H₂⁺ at a bond length of 2 in a spheroidal cavity: a lower bound from the local energy, built term by term

An electron moves around two fixed nuclei on the z axis: A, of charge 1, at z = −1, and B, of charge 1, at z = 1. Its distances are a from A and b from B. A hard wall confines it to a + b ≤ 8. E is the ground-state energy. In atomic units, without the constant Coulomb energy between A and B,
  H = −∇²/2 + V, with V = −1/a − 1/b.
A large variational calculation gives E ≈ −1.095346 (computed). The task is to prove a lower bound without a basis set.

Use the prolate spheroidal coordinates λ = (a + b)/2 and μ = (a − b)/2, and let p = λ² − μ², so that 1 ≤ λ ≤ 4, −1 ≤ μ ≤ 1 and V = −2λ/p. The lowest state is unique and has no nodes, so it is a function of λ and μ that is even in μ. With Δ = ∇²,
  |∇λ|² = (λ² − 1)/p, |∇μ|² = (1 − μ²)/p, ∇λ·∇μ = 0, Δλ = 2λ/p, Δμ = −2μ/p.

The local energy of φ = exp(−S) is
  W = Hφ/φ = V + ΔS/2 − |∇S|²/2.
For any state ψ of this form, integration by parts gives ⟨ψ|H − W|ψ⟩ = ∫|∇ψ − ψ∇φ/φ|²/2 ≥ 0, so E ≥ inf W (Barta's inequality). Here S must be finite inside the region. It may have cusps, but no kink across a surface, which would add a delta function to W. W is concave in the coefficients of S, so optimizing them is a convex problem with one constraint for each configuration, and only a few constraints are active. Adding a multiple of f to S changes W at the rate Δf/2 − ∇S·∇f. It can raise the best bound by at most its coefficient times the sum of these rates, weighted by the active constraints' Lagrange multipliers. Limits are for ε → 0⁺. Where W diverges, the constraint is that its leading coefficient is not negative, and the rates are those of that coefficient. The rates use the printed coefficients. Multipliers and optimized values are only computed. The multipliers add up to 1, apart from those where W diverges, and negligible ones are left out. “Proved” means that W ≥ the bound, with its denominators cleared, was verified rigorously for all configurations by Bernstein subdivision. Proved bounds are rounded down, and the gaps and their percentages come from the bounds and E as printed.

Start with S = αλ + β ln(4 − λ), for which
  W = (α − 2)λ/p − βλ/(p(4 − λ)) − β(λ² − 1)/(2p(4 − λ)²) − (α − β/(4 − λ))²(λ² − 1)/(2p).
With β = 0 and α = 2, E ≥ −2 is proved, which leaves a gap of 0.90 to the computed E.
At the optimum, the active constraints are:
  (1) λ = 2, μ = 1 (on the axis, 1.0 from B): W = −α²/2 + αβ/2 − β²/8 + 2α/3 − 11β/24 − 4/3, multiplier 1
  (2) λ = 1 + ε, μ = 1 (at B): εW → α/2 − β/6 − 1, multiplier 2.7
  (3) λ = 4 − ε, μ = 0 (at the wall, in the midplane): ε²W → −15β²/32 − 15β/32, multiplier 0.21

Each new term comes from a scan of simple ones, with constants sized from the variational wave function. Every candidate in turn is added, with all the coefficients roughly optimized, and one is picked by how much of the gap it closes, with a penalty for a long Δf. The other candidates shown are sampled afterwards, favouring those that gain, but leaving out any that beat it or nearly tie. Pairs of the candidates shown are tried too, though some may be skipped. A pair is kept only if it looks clearly better than those tried that include the term picked and have no tiny coefficient. The search also tries dropping a term that it added earlier, or changing any constant in it. These tries are reported only when they are adopted.

Round 1. About 30 candidates are tried for a term γf, including these:
  f = μ², Δf = 2(1 − 3μ²)/p.
  f = ln(2 + λ), Δf = (2λ/(2 + λ) − (λ² − 1)/(2 + λ)²)/p.
  f = ln(3 + λ² − μ²), Δf = (4(λ² − μ² − λ⁴ + μ⁴)/(3 + λ² − μ²)² − 2(2 − 3λ² − 3μ²)/(3 + λ² − μ²))/p.
  f = ln(0.5 + λ), Δf = (2λ/(0.5 + λ) − (λ² − 1)/(0.5 + λ)²)/p.
With all the coefficients optimized again:
  f | rates at (1), (2), (3) | weighted sum | best γ | bound
  μ² | −0.67, −1, 0 | −3.4 | −0.38 | −1.13
  ln(2 + λ) | −0.365, 0.167, 0 | 0.086 | no gain (meaning under about 1% of what is left to gain)
  ln(3 + λ² − μ²) | −0.83, 0.67, 0 | 0.98 | 1.3 | −1.31
  ln(0.5 + λ) | −0.61, 0.33, 0 | 0.28 | no gain
Keep μ², so that S = αλ + β ln(4 − λ) + γμ².
With γ = −0.38, β = −0.3 and α = 1.239, E ≥ −1.129 is proved, which leaves a gap of 0.034.
At the optimum, the active constraints are:
  (1) λ = 1.35, μ = 0.68 (0.67 from B): multiplier 0.88
  (2) λ = 3.2, μ = 0.7 (2.5 from B): multiplier 0.12

Round 2. About 25 candidates are tried for a term δf, including these:
  f = ln(1 + μ²), Δf = (2(1 − 3μ²)/(1 + μ²) + 4(μ⁴ − μ²)/(1 + μ²)²)/p.
  f = ln(λ), Δf = (1/λ² + 1)/p.
  f = λ/(0.5 + λ), Δf = 4(2 + λ)/((1 + 2λ)³(λ² − μ²)).
  f = μ⁴/λ², Δf = 6(2μ²/λ² − μ⁴/λ⁴ − 3μ⁴/λ²)/p.
One more from the sample is left out, because its weighted sum of rates is unreliable.
With all the coefficients optimized again:
  f | rates at (1), (2) | weighted sum | best δ | bound
  ln(1 + μ²) | −0.18, −0.029 | −0.16 | −0.11 | −1.112
  ln(λ) | −0.036, −0.42 | −0.082 | −0.089 | −1.121
  λ/(0.5 + λ) | −0.022, −0.053 | −0.026 | −0.30 | −1.121
  μ⁴/λ² | 0.48, 0.033 | 0.43 | 0.022 | −1.119
Keep ln(1 + μ²), so that S = αλ + β ln(4 − λ) + γμ² + δ ln(1 + μ²).
With δ = −0.11, γ = −0.305, β = −0.3 and α = 1.228, E ≥ −1.1125 is proved, which leaves a gap of 0.017.
At the optimum, the active constraints are:
  (1) λ = 1.35, μ = 0.78 (0.57 from B): multiplier 0.51
  (2) λ = 1.35, μ = 0 (in the midplane): multiplier 0.37
  (3) λ = 3.2, μ = 0.8 (2.4 from B): multiplier 0.12
Constraint (2) lies on μ = 0, where
  W = (γ + δ)/λ² + (α − 2)/λ − β/(λ(4 − λ)) − β(λ² − 1)/(2λ²(4 − λ)²) − (α − β/(4 − λ))²(λ² − 1)/(2λ²).

Round 3. About 25 candidates are tried for a term ηf, including these:
  f = ln(λ² + μ²), Δf = 2(2 + λ² + μ²)/(λ² + μ²)².
  f = 1/λ², Δf = 2(1/λ² − 3/λ⁴)/p.
  f = ln(3 + λ²), Δf = (2(3λ² − 1)/(3 + λ²) + 4(λ² − λ⁴)/(3 + λ²)²)/p.
  f = μ⁴/λ².
  f = ln(10 + λ² − μ²), Δf = (4(λ² − μ² − λ⁴ + μ⁴)/(10 + λ² − μ²)² − 2(2 − 3λ² − 3μ²)/(10 + λ² − μ²))/p.
  f = λ⁴, Δf = 4(5λ⁴ − 3λ²)/p.
With all the coefficients optimized again:
  f | rates at (1), (2), (3) | weighted sum | best η | bound
  ln(λ² + μ²) | −0.14, 0.25, −0.80 | −0.075 | −0.015 | −1.1111
  1/λ² | 0.45, 0.30, 0.10 | 0.35 | 0.018 | −1.1062
  ln(3 + λ²) | 0.15, 0.099, −0.62 | 0.039 | 0.27 | −1.1037
  μ⁴/λ² | 0.34, 0, 0.043 | 0.18 | 0.010 | −1.1102
  ln(10 + λ² − μ²) | 0.12, 0.011, −0.39 | 0.018 | 0.39 | −1.1079
  λ⁴ | 9.4, 6.3, −99 | −4.8 | −0.0030 | −1.1008
Keep λ⁴, so that S = αλ + β ln(4 − λ) + γμ² + δ ln(1 + μ²) + ηλ⁴.
With η = −0.003, δ = −0.11, γ = −0.3, β = −1 and α = 0.999, E ≥ −1.101 is proved, which leaves a gap of 0.0057.
At the optimum, the active constraints are:
  (1) λ = 1.39, μ = 0.78 (0.61 from B): multiplier 0.55
  (2) λ = 1.38, μ = 0 (in the midplane): multiplier 0.38
  (3) λ = 3.14, μ = 0 (in the midplane): multiplier 0.07
  (4) λ = 4 − ε, μ = 0 (at the wall, in the midplane): ε²W → −15β²/32 − 15β/32, multiplier 0.029

Round 4. Try other constants in the term ln(1 + μ²), written as ln(k + μ²):
  k = 0.2: −1.1075
  k = 0.5: −1.1034
  k = 3: −1.0982
  k = 5: −1.0980
Keep k = 5, so that S = αλ + β ln(4 − λ) + γμ² + δ ln(5 + μ²) + ηλ⁴.
With η = −0.00298, δ = −1.7, γ = −0.0635, β = −1 and α = 0.996, E ≥ −1.0982 is proved, which leaves a gap of 0.0029.
At the optimum, the active constraints are:
  (1) λ = 1.39, μ = 0.49 (0.90 from B): multiplier 0.806
  (2) λ = 1.39, μ = 1 (on the axis, 0.39 from B): multiplier 0.13
  (3) λ = 3.15, μ = 0.49 (2.7 from B): multiplier 0.06
  (4) λ = 3.2, μ = 1 (on the axis, 2.2 from B): multiplier 0.004
  (5) λ = 4 − ε, μ = 0 (at the wall, in the midplane): ε²W → −15β²/32 − 15β/32, multiplier 0.029
Constraint (2) lies on μ = 1, where
  W = 6ηλ² − βλ/((4 − λ)(λ² − 1)) − β/(2(4 − λ)²) − (6γ + δ)/(3(λ² − 1)) + (α − 2)λ/(λ² − 1) + 4ηλ⁴/(λ² − 1) − (α + 4ηλ³ − β/(4 − λ))²/2.

Round 5. About 20 candidates are tried for a term ζf, including these:
  f = ln(0.5 + λ).
  f = 1/λ, Δf = −2/(λ³p).
  f = λμ², Δf = 2(λ − 2λμ²)/p.
  f = λ², Δf = 2(3λ² − 1)/p.
  f = 1/λ².
  f = ln(1.3 + μ) + ln(1.3 − μ), Δf = (−2μ/(1.3 + μ) − (1 − μ²)/(1.3 + μ)² + 2μ/(1.3 − μ) − (1 − μ²)/(1.3 − μ)²)/p.
  f = ln(λ² + μ²).
With all the coefficients optimized again:
  f | rates at (1), (2), (3), (4), (5) | weighted sum | best ζ | bound
  ln(0.5 + λ) | −0.035, −0.064, −0.40, −0.44, 0 | −0.062 | −0.038 | −1.09680
  1/λ | 0.16, 0.30, 0.16, 0.18, 0 | 0.18 | 0.014 | −1.09630
  λμ² | 0.481, −2.84, −0.137, −2.20, 0 | 0.0015 | no gain
  λ² | 0.77, 1.4, −7.5, −8.7, 0 | 0.32 | 0.0058 | −1.09720
  1/λ² | 0.38, 0.70, 0.11, 0.12, 0 | 0.40 | 0.0058 | −1.09604
  ln(1.3 + μ) + ln(1.3 − μ) | −0.33, 3.1, −0.058, 0.31, 0 | 0.13 | 0.0027 | −1.09783
  ln(λ² + μ²) | 0.011, −0.70, −0.91, −0.95, 0 | −0.14 | −0.0067 | −1.09757
Keep 1/λ², so that S = αλ + β ln(4 − λ) + γμ² + δ ln(5 + μ²) + ηλ⁴ + ζ/λ².
With ζ = 0.0058, η = −0.00305, δ = −1.7, γ = −0.0629, β = −1 and α = 0.99806, E ≥ −1.09607 is proved, which leaves a gap of 0.00072.
At the optimum, the active constraints are:
  (1) λ = 1.29, μ = 0.49 (0.80 from B): multiplier 0.451
  (2) λ = 2.36, μ = 0.49 (1.9 from B): multiplier 0.37
  (3) λ = 1.29, μ = 1 (on the axis, 0.29 from B): multiplier 0.09
  (4) λ = 1, μ = 0.5 (between A and B, 0.50 from B): multiplier 0.08
  (5) λ = 2.4, μ = 1 (on the axis, 1.4 from B): multiplier 0.009
  (6) λ = 4 − ε, μ = 1 (at the wall, on the axis, 3.0 from B): ε²W → −β²/2 − β/2, multiplier 0.0075
  (7) λ = 1 + ε, μ = 1 (at B): εW → α/2 − β/6 − γ − δ/6 − ζ + 2η − 1, multiplier 0.003
Constraint (4) lies on λ = 1, where
  W = γ + (3α − β − 6ζ + 12η − 6)/(3(1 − μ²)) − 2γμ²/(1 − μ²) − 2δμ²/((1 − μ²)(5 + μ²)) + δ/(5 + μ²) − 2δμ²/(5 + μ²)² − (2γμ + 2δμ/(5 + μ²))²/2.

Round 6. About 9 candidates are tried for a term κf, including these:
  f = ln(1.3 + μ) + ln(1.3 − μ).
  f = μ⁴/λ².
  f = ln(λ² + μ²).
  f = ln(10 + λ² − μ²).
  f = ln(0.3 + μ²), Δf = (2(1 − 3μ²)/(0.3 + μ²) + 4(μ⁴ − μ²)/(0.3 + μ²)²)/p.
With all the coefficients optimized again:
  f | best κ | bound
  ln(1.3 + μ) + ln(1.3 − μ) | 0.0025 | −1.09585
  μ⁴/λ² | no gain
  ln(λ² + μ²) | no gain
  ln(10 + λ² − μ²) | no gain
  ln(0.3 + μ²) | −0.00066 | −1.09587
Keep ln(1.3 + μ) + ln(1.3 − μ), so that S = αλ + β ln(4 − λ) + γμ² + δ ln(5 + μ²) + ηλ⁴ + ζ/λ² + κ(ln(1.3 + μ) + ln(1.3 − μ)).
With κ = 0.0025, ζ = 0.0058, η = −0.00305, δ = −1.75, γ = −0.05142, β = −1 and α = 0.9979, E ≥ −1.09586 is proved, which leaves a gap of 0.00051.

So far, S = 0.9979λ − ln(4 − λ) − 0.05142μ² − 1.75 ln(5 + μ²) − 0.00305λ⁴ + 0.0058/λ² + 0.0025(ln(1.3 + μ) + ln(1.3 − μ))
gives E ≥ −1.09586. The gap is 0.057% of the first one. Optimized, all the terms give −1.09585, and leaving out one that was added earlier would give:
  without μ²: −1.09666
  without ln(5 + μ²): −1.1041
  without λ⁴: −1.1032
  without 1/λ²: −1.0978

The search went further. Those steps are left out, as each gained little or was not proved, but they did lead to a better bound. The best one proved is E ≥ −1.09582, which leaves a gap of 0.00047, and comes from
  S = 0.99805λ − ln(4 − λ) − 0.0578μ² − 1.717 ln(5 + μ²) − 0.00306λ⁴ + 0.0059/λ² + 0.0016(ln(1.3 + μ) + ln(1.3 − μ)) − 0.0003 ln(0.3 + μ²).